Closed-form bounds for a 2×7 ladder in the Hubbard model

The 14 sites have one orbital each, and the 19 bonds are 1–2–…–7, 8–9–…–14, 1–8, 2–9, 3–10, 4–11, 5–12, 6–13 and 7–14. The Hamiltonian is H = −t Σ hᵢⱼ + U Σ nᵢ↑nᵢ↓, where hᵢⱼ = Σσ (c†ᵢσ cⱼσ + h.c.) hops along a bond. Here t = 1 and U = 2.4, so energies are in units of t.

We bracket E₀, the lowest energy of this finite lattice model with 14 electrons, from the bond graph and its spectrum. Working figures are rounded, while bounds come from interval arithmetic.

Bounds are rounded outwards (lower ones down, upper ones up), and working figures to the nearest. Gaps and percentages come from the printed bounds, and a percentage after “at least” is rounded down.

The graph is bipartite, with the seven sites 1, 3, 5, 7, 9, 11 and 13 on one sublattice and seven on the other, so by Lieb's theorem the ground state has spin 0. Its adjacency matrix A has no zero eigenvalues, and the eigenvalues are ±x, where y = x² solves y⁷ − 19y⁶ + 125y⁵ − 343y⁴ + 391y³ − 181y² + 27y − 1 = 0. So x = 2.8478, 2.4142, 1.7654, 1, 0.8478, 0.4142 and 0.2346. Dropping the repulsion gives E₀ ≥ −2Σx ≥ −19.048.

At half filling the repulsion equals 1.2Σ(nᵢ − 1)². Shared equally among each site's bonds, it leaves 19 dimers, whose lowest states are singlets at w/2 − √(w²/4 + 4), with w the mean of 2.4/degree over the two ends.

degrees | bonds | w | energy ≥
2 and 2 | 2 | 6/5 | −1.4881
2 and 3 | 4 | 1 | −1.5616
3 and 3 | 13 | 4/5 | −1.6397

These add up to −30.5387, worse than dropping the repulsion. Give each site all of its repulsion and half of each hop. Its d neighbours act as one orbital with hopping √d/2, so that star's lowest energy is 0.6 − √(0.36 + d). With four of degree 2 and 10 of degree 3, E₀ ≥ −4×0.9363 − 10×1.2331 = −16.0762.

Langer and Mattis's bound splits H − 8.4 by spin, into two copies of Tσ + 0.6Σsᵢ(nᵢσ − ½), where Tσ is one spin's hopping and sᵢ = 2nᵢ,−σ − 1 = ±1 is conserved. With s the diagonal matrix of those signs, each is at least −½tr√(A² + 0.36 − 0.6(As + sA)). Changing sign on one sublattice reverses only the last term, so by concavity it can be dropped:
E₀ ≥ 8.4 − tr√(A² + 0.36) ≈ 8.4 − 2(2.9103 + 2.4876 + 1.8646 + 1.1662 + 1.0386 + 0.7291 + 0.6442) = −13.2812, and the certified bound is E₀ ≥ −13.282.

For upper bounds, let the two spins fill the negative levels of −A with opposite staggered potentials ±Δ. At Δ = 0.6, with ω = √(x² + Δ²), each eigenvalue ±x contributes −x²/ω to the hopping energy and Δ/ω to the total staggered moment.

x | eigenvalues | ω | x²/ω | Δ/ω
2.8478 | 2 | 2.910 | 2.787 | 0.206
2.4142 | 2 | 2.488 | 2.343 | 0.241
1.7654 | 2 | 1.865 | 1.671 | 0.322
1.0000 | 2 | 1.166 | 0.858 | 0.515
0.8478 | 2 | 1.039 | 0.692 | 0.577
0.4142 | 2 | 0.729 | 0.235 | 0.823
0.2346 | 2 | 0.644 | 0.085 | 0.932

The hopping energy is −17.342, and the moment per site is m = 0.5166. Each site's double occupancy is (1 − mᵢ²)/4, and uneven moments only lower the total, so this spin-density wave's repulsion is at most 8.4(1 − m²) ≈ 6.158, and E₀ ≤ −11.183. A self-consistent unrestricted determinant reaches −11.197, with |n↑ − n↓| = 0.59 (1, 7, 8, 14), 0.53 (2, 6, 9, 13), 0.51 (4, 11) and 0.48 (3, 5, 10, 12) on the sites in brackets.

The free determinant Φ can also be mixed with Σ(nᵢ↑ − ½)(nᵢ↓ − ½)Φ. Φ's bond orders pᵢⱼ = (sign A)ᵢⱼ are 0.489 (1–2), 0.677 (1–8), 0.680 (2–3), 0.250 (2–9), 0.462 (3–4), 0.323 (3–10) and 0.500 (4–11) up to symmetry. Before rounding, they have Σp⁴ = 2.000 over all pairs and Σp³ = 2.964 over bonds. By Wick's theorem the new state has norm² v = (14 + 2×2.000)/16 = 1.125, and lies (19.048 + 2×2.964)/(4v) = 5.550 above Φ. This two-state mixture has about −10.648 + 2.775 − √(2.775² + 5.76v), and gives E₀ ≤ −11.638.

With the two-state mixture, −13.282 ≤ E₀ ≤ −11.638, a gap of 14% of that state's binding energy from separate sites. A matrix-product state of bond dimension 200 reaches −12.149, so at least 31% of that gap is on the upper side. Redoing the closed-form constructions at other U, with Δ retuned (to 0, the free determinant, for U ≤ 1), gives:

U | E₀ ≥ | ≤ spin-density wave | ≤ two-state mixture | gap to the best of these
0.5 | −17.452 | −17.297 | −17.348 | 0.60%
1 | −16.121 | −15.547 | −15.743 | 2.4%
2 | −13.991 | −12.254 | −12.765 | 9.6%
4 | −10.991 | −8.080 | −7.342 | 36%
8 | −7.495 | −4.534 | 2.800 | 65%
16 | −4.390 | −2.346 | 22.532 | 87%